Weighted cluster bounds for the ionic Hubbard model on the trimerized chain at n = 1

Spin-½ electrons move on an infinite one-dimensional lattice with sites A, B, C, D, E and F in each cell. Each cell's bonds, with the far end's cell offset in brackets, are of three types:
  α (in trimers): A–B, B–C, with t = 1
  β (in trimers): D–E, E–F, with t = 1
  γ (between trimers): C–D, F–A(1), with t = 0.3
Each site has two bonds.

  H = −Σ_bonds t T_ij + Σ_sites [(U/2) q_i² + ε q_i],

with T_ij = Σ_σ (c†_iσ c_jσ + h.c.) and q_i = n_i − 1. Here U = 10; ε = −1 on A, C and E; ε = 1 on B, D and F. There is n = 1 electron per site, and e is the ground-state energy per site. How well do clusters of 2 to 7 sites, and stars, bound e from below?

Bounds are rounded outwards (lower ones down, upper ones up), and levels are rounded down unless marked “about”. Unless stated otherwise, gaps and percentages come from the printed numbers.

Single bonds. Sharing each site's terms equally among its bonds writes H as a sum of two-site operators h.
  α, 2 per cell (1 = A, 2 = B): h = −T_12 + 2.5(q_1² + q_2²) − 0.5 q_1 + 0.5 q_2. With N = 0 to 4 electrons the lowest levels are 5, 2.5 − 0.5√5 ≥ 1.3819, −0.7212, 2.5 − 0.5√5 ≥ 1.3819 and 5.
  β, 2 per cell (1 = D, 2 = E): h = −T_12 + 2.5(q_1² + q_2²) + 0.5 q_1 − 0.5 q_2. The levels are 5, 2.5 − 0.5√5 ≥ 1.3819, −0.7212, 2.5 − 0.5√5 ≥ 1.3819 and 5.
  γ, 2 per cell (1 = C, 2 = D): h = −0.3 T_12 + 2.5(q_1² + q_2²) − 0.5 q_1 + 0.5 q_2. The levels are 5, 2.5 − 0.1√34 ≥ 1.9169, −0.0739, 2.5 − 0.1√34 ≥ 1.9169 and 5.
The minima add, so e ≥ [2 × (−0.7212) + 2 × (−0.7212) + 2 × (−0.0739)]/6 ≥ −0.5055.

Stars. Give each site its own terms and half of each of its bonds. Its neighbours then enter through a single orbital 2, with hopping ½√(Σt²).
  A and C: Σt² = 1² + 0.3², so h = −√0.2725 T_12 + 5 q_1² − q_1, with lowest level −0.2170 at N = 2.
  B: Σt² = 2 × 1², so h = −√0.5 T_12 + 5 q_1² + q_1, with lowest level −0.3847 at N = 2.
  D and F: Σt² = 1² + 0.3², so h = −√0.2725 T_12 + 5 q_1² + q_1, with lowest level −0.2170 at N = 2.
  E: Σt² = 2 × 1², so h = −√0.5 T_12 + 5 q_1² − q_1, with lowest level −0.3847 at N = 2.
So e ≥ [2 × (−0.2170) − 0.3847 + 2 × (−0.2170) − 0.3847]/6 = −0.2729.

Upper bounds come from trial states. Uncorrelated sites, filled at random so as to minimize just the on-site terms, have energy 0. A Hartree–Fock state (local spins up to 0.49, hardly any net spin) gives e ≤ −0.14379. Matrix-product states of bond dimension 16 and 40 give e ≤ −0.20506 and −0.20510. A gap is the distance from a lower bound to −0.20510, relative to the energy 0.20510 gained over the uncorrelated sites.

Anderson's clusters. Averaging a ground state over the lattice's symmetries keeps its energy and gives equivalent terms equal means. The equivalent sites are A ~ C and D ~ F. So if a cluster operator h has the same total coefficient, for each type of term, as one cell of H − μ Σ q_i, then 6e = ⟨h⟩, which is at least the lowest level λ of h over all sectors of particle number and Sᶻ. Each bound has its own best μ, and a cluster's means refer to a mixture of the lowest states of h with the right density. Several clusters (I, II, …) may share h, and then their λ add. In equal sharing, each of them counts once for every symmetric copy that it has per cell. The table gives the lower bound on e when each total is shared equally, and when the shares are optimized. Sites are named by position, so B1 is site B of cell 1.
row | sites | bonds | largest sector | equal weights | optimized | gap | seconds
(a) | B0 C0 D0; D0 E0 F0 | 1α 1γ; 2β | 9 | −0.29762 | −0.27614 | 35% | <0.1
(b) | B0 C0 D0 E0 | 1α 1β 1γ | 36 | −0.34813 | −0.34813 | 70% | <0.1
(c) | A0 B0 C0 D0 E0 | 2α 1β 1γ | 100 | −0.27087 | −0.27071 | 32% | <0.1
(d) | A0 B0 C0 D0 E0 F0 | 2α 2β 1γ | 400 | −0.21543 | −0.21011 | 2.4% | 0.2
(e) | B0 C0 D0 E0 F0 A1 B1 | 2α 2β 2γ | 1225 | −0.26976 | −0.26976 | 32% | 0.3
With equal weights (b) and (e) each lose to some smaller cluster. Optimized, (d) with 6 sites beats every equal-weight row.

Number the sites as listed, from 1. Row (a) has bonds α 12, γ 23 in I and β 12 23 in II. Its optimized weights, at μ = −1.74, round to
  h on I = −2 T_12 − 0.6 T_23 + 10 q_2² + 5 q_1² + 1.48 q_2 + 2.74 q_1 − 0.02 q_3.
  h on II = −2(T_12 + T_23)/2 + 10(q_1² + q_3²)/2 + 5 q_2² + 5.5(q_1 + q_3)/2 + 0.74 q_2.
With 0, 1, 2, … electrons the lowest levels are about 10.80, 1.66, −1.049, −1.059, −1.059, 6.83, 19.20 on I; 8.76, 3.77, 1.04, −0.598, 4.90, 12.76, 21.24 on II. The proved minima give e ≥ [−1.05902 − 0.59831]/6 ≥ −0.27623. A separate certificate, not shown, has less rounded coefficients, and its own minima over all particle numbers give −0.27614.

Row (c) has bonds α 12 23, β 45, γ 34. Its optimized weights, at μ = 3, round to
  h = −0.94 T_12 − 1.06 T_23 − 2 T_45 − 0.6 T_34 + 4.02 q_1² + 5.98 q_3² + 5 q_2² + 10 q_4² + 5 q_5² − 3.78 q_1 − 4.22 q_3 − 2 q_2 − 4 q_4 − 4 q_5.
The levels are about 48.00, 33.23, 22.61, 13.41, 5.00, −1.624, −1.582, −0.35, 1.42, 5.23, 12.00. The proved minimum gives e ≥ −1.62423/6 ≥ −0.27071.

Row (d) has bonds α 12 23, β 45 56, γ 34. In its certificate, at μ = 0, h is the sum over rows of the coefficient times the average of the operators.
operators | equal share | mean at equal shares (uncertified) | optimized coefficient, rounded
T_ij on α bonds, total −2:
  T_12 | 1/2 | 0.64 | −0.8
  T_23 | 1/2 | 0.50 | −1.2
T_ij on β bonds, total −2:
  T_45 | 1/2 | 0.50 | −1.2
  T_56 | 1/2 | 0.64 | −0.8
q_i² on A and C, total 10:
  q_1² | 1/2 | 0.03 | 2.4
  q_3² | 1/2 | 0.04 | 7.6
q_i² on D and F, total 10:
  q_4² | 1/2 | 0.04 | 7.6
  q_6² | 1/2 | 0.03 | 2.4
q_i on A and C, total −2:
  q_1 | 1/2 | 0.01 | −0.52
  q_3 | 1/2 | 0.01 | −1.48
q_i on D and F, total 2:
  q_4 | 1/2 | −0.01 | 1.48
  q_6 | 1/2 | −0.01 | 0.52
The terms that leave no choice add −0.6 T_34 + 5 q_2² + 5 q_5² + q_2 − q_5.
The levels are about 30.00, 20.53, 13.22, 7.86, 3.31, 0.63, −1.261, 0.63, 3.31, 7.86, 13.22, 20.53, 30.00. The proved minimum gives e ≥ −1.26067/6 ≥ −0.21012. A separate certificate with less rounded coefficients gives −0.21011. Equal weights let ⟨T_56⟩ exceed ⟨T_45⟩ by 0.14, and the optimum brings both to about 0.58.

Reweighting (d) gains 0.00532, or 52% of its gap at equal weights. By the unrounded bounds of separate runs, reweighting only T_ij gives 19% of that gain, only q_i² gives 2% and only q_i gives under 1%. Reweighting all but T_ij gives 2%, all but q_i² gives 22% and all but q_i gives 92%.

The gap 0.00501 of (d) splits among the terms of H by the difference of their uncertified means:
term | coefficient per site | mean in the bound | in the best trial state | part of the gap
T_ij on α bonds | −1/3 | 0.57813 | 0.57287 | 0.00175
T_ij on β bonds | −1/3 | 0.57814 | 0.57287 | 0.00176
T_ij on γ bonds | −0.1 | 0.17928 | 0.11795 | 0.00613
q_i² on A and C | 5/3 | 0.03264 | 0.03187 | −0.00128
q_i² on B | 5/6 | 0.05958 | 0.05814 | −0.00120
q_i² on D and F | 5/3 | 0.03265 | 0.03187 | −0.00130
q_i² on E | 5/6 | 0.05959 | 0.05814 | −0.00121
q_i on A and C | −1/3 | 0.01149 | 0.01123 | 0.00009
q_i on B | 1/6 | −0.02165 | −0.02113 | 0.00009
q_i on D and F | 1/3 | −0.01149 | −0.01123 | 0.00009
q_i on E | −1/6 | 0.02166 | 0.02113 | 0.00009

Result: −0.21011 ≤ e ≤ −0.20510, a gap of 2.4%. The lower bound comes from the separate certificate for row (d). The best mean-field energy found, −0.14379, is too high by 0.06131 to 0.06632.